Elementary eigenfunctions of an electron and the charges 9 and −5 at E = −2

An electron in ℝ³ has H = −½Δ − 9/r_A + 5/r_B in atomic units, with A and B fixed R apart. In ξ = (r_A+r_B)/R and η = (r_B−r_A)/R, some eigenfunctions are an exponential times a polynomial. At which distances does that happen for axial angular momentum 0 and energy −2? Which levels are these, and what bounds follow at other R?

Bounds are rounded outwards (lower ones down, upper ones up). Slacks come from the printed bounds.

Put p = R and ψ = f(ξ)g(η). Then 2r_Ar_B(H + 2) acts on fg as X + Y, where
X = −(ξ²−1)∂² − 2ξ∂ + p²(ξ²−1) − 4pξ and Y = −(1−η²)∂² + 2η∂ + p²(1−η²) − 14pη,
the last coefficients being R times the charges' sum 4 and difference 14. A solution needs Xf = αf and Yg = −αg. With s = ξ − 1, X acts as follows on the powers of s that multiply e^(−ps):
1 → −2p − 2ps,
s → −2 + (2p − 2)s.
So it keeps polynomials of degree 1. In w = −η − 1, −Y has the same form, and keeps those of degree 6:
1 → −12p − 12pw,
w → −2 + (−8p − 2)w − 10pw²,
w² → −8w + (−4p − 6)w² − 8pw³,
w³ → −18w² − 12w³ − 6pw⁴,
w⁴ → −32w³ + (4p − 20)w⁴ − 4pw⁵,
w⁵ → −50w⁴ + (8p − 30)w⁵ − 2pw⁶,
w⁶ → −72w⁵ + (12p − 42)w⁶.

The leading minors of α minus the first tridiagonal matrix are
α + 2p,
α² + 2α − 4p².
The leading minors of α minus the second tridiagonal matrix begin
α + 12p,
α² + 20pα + 2α + 96p²,
α³ + 24pα² + 8α² + 176p²α + 48pα + 12α + 384p³ − 384p²,
α⁴ + 24pα³ + 20α³ + 176p²α² + 192pα² + 108α² + 384p³α − 1152p²α + 288pα + 144α − 9216p³ − 4608p².
Eliminating α, the two determinants share a root, for p ≠ 0, exactly when 49p¹⁰ − 11628p⁸ + 736056p⁶ − 6733152p⁴ + 13998096p² − 3810240 = 0. That has 5 positive roots. The zeros of f on ξ > 1 and of g on |η| < 1 then say which level it is, by Sturm's theorem, and it is named after its united-atom limit.

p ≈ 0.5654, R₀ in [0.56535, 0.56536], α ≈ −2.51: f ≈ (ξ+0.45)e^(−pξ) has no node and g ≈ (η+15.33)(η+9.68)(η+5.88)(η+3.23)(η+1.53)(η−0.73)e^(pη) has one node, so this is 2pσ.
p ≈ 1.588, R₀ in [1.5884, 1.5885], α ≈ 2.33: f ≈ (ξ−1.36)e^(−pξ) has one node and g ≈ (η+5.79)(η+3.80)(η+2.49)(η+1.61)(η+1.12)(η−0.85)e^(pη) has one node, so this is 3pσ.
p ≈ 2.764, R₀ in [2.7638, 2.7639], α ≈ −6.62: f ≈ (ξ+0.84)e^(−pξ) has no node and g ≈ (η+3.26)(η+2.16)(η+1.47)(η+1.09)(η−0.64)(η−0.94)e^(pη) has 2 nodes, so this is 3dσ.
p ≈ 9.894, R₀ in [9.8941, 9.8942], α ≈ 18.81: f ≈ (ξ−1.05)e^(−pξ) has one node and g ≈ (η+1.53)(η+1.26)(η+1.10)(η+1.02)(η−0.86)(η−0.98)e^(pη) has 2 nodes, so this is 4dσ.
p ≈ 11.35, R₀ in [11.354, 11.355], α ≈ −23.73: f ≈ (ξ+0.96)e^(−pξ) has no node and g ≈ (η+1.32)(η+1.12)(η+1.02)(η−0.76)(η−0.91)(η−0.98)e^(pη) has 3 nodes, so this is 4fσ.

By the virial theorem the product RE falls along a level as R grows. So (−2)R₀/R is a lower bound at every R < R₀, and an upper bound at every R > R₀. Here it is beside enclosures from long Laguerre and Legendre series with proved tails, the slack being its distance from their nearer end:
level | R | bound | enclosure | slack/(−E)
2pσ | 0.55 | E ≥ −2.056 | [−1.962, −1.961] | 4.8%
2pσ | 0.6 | E ≤ −1.884 | [−2.100, −2.099] | 10%
3pσ | 1.5 | E ≥ −2.118 | [−1.916, −1.915] | 11%
3pσ | 1.7 | E ≤ −1.868 | [−2.102, −2.101] | 11%
3dσ | 2.5 | E ≥ −2.212 | [−1.716, −1.715] | 29%
3dσ | 3 | E ≤ −1.842 | [−2.225, −2.224] | 17%
4dσ | 9 | E ≥ −2.199 | [−1.946, −1.945] | 13%
4dσ | 10 | E ≤ −1.978 | [−2.006, −2.005] | 1.3%
4fσ | 11 | E ≥ −2.065 | [−1.980, −1.979] | 4.3%
4fσ | 12 | E ≤ −1.892 | [−2.034, −2.033] | 6.9%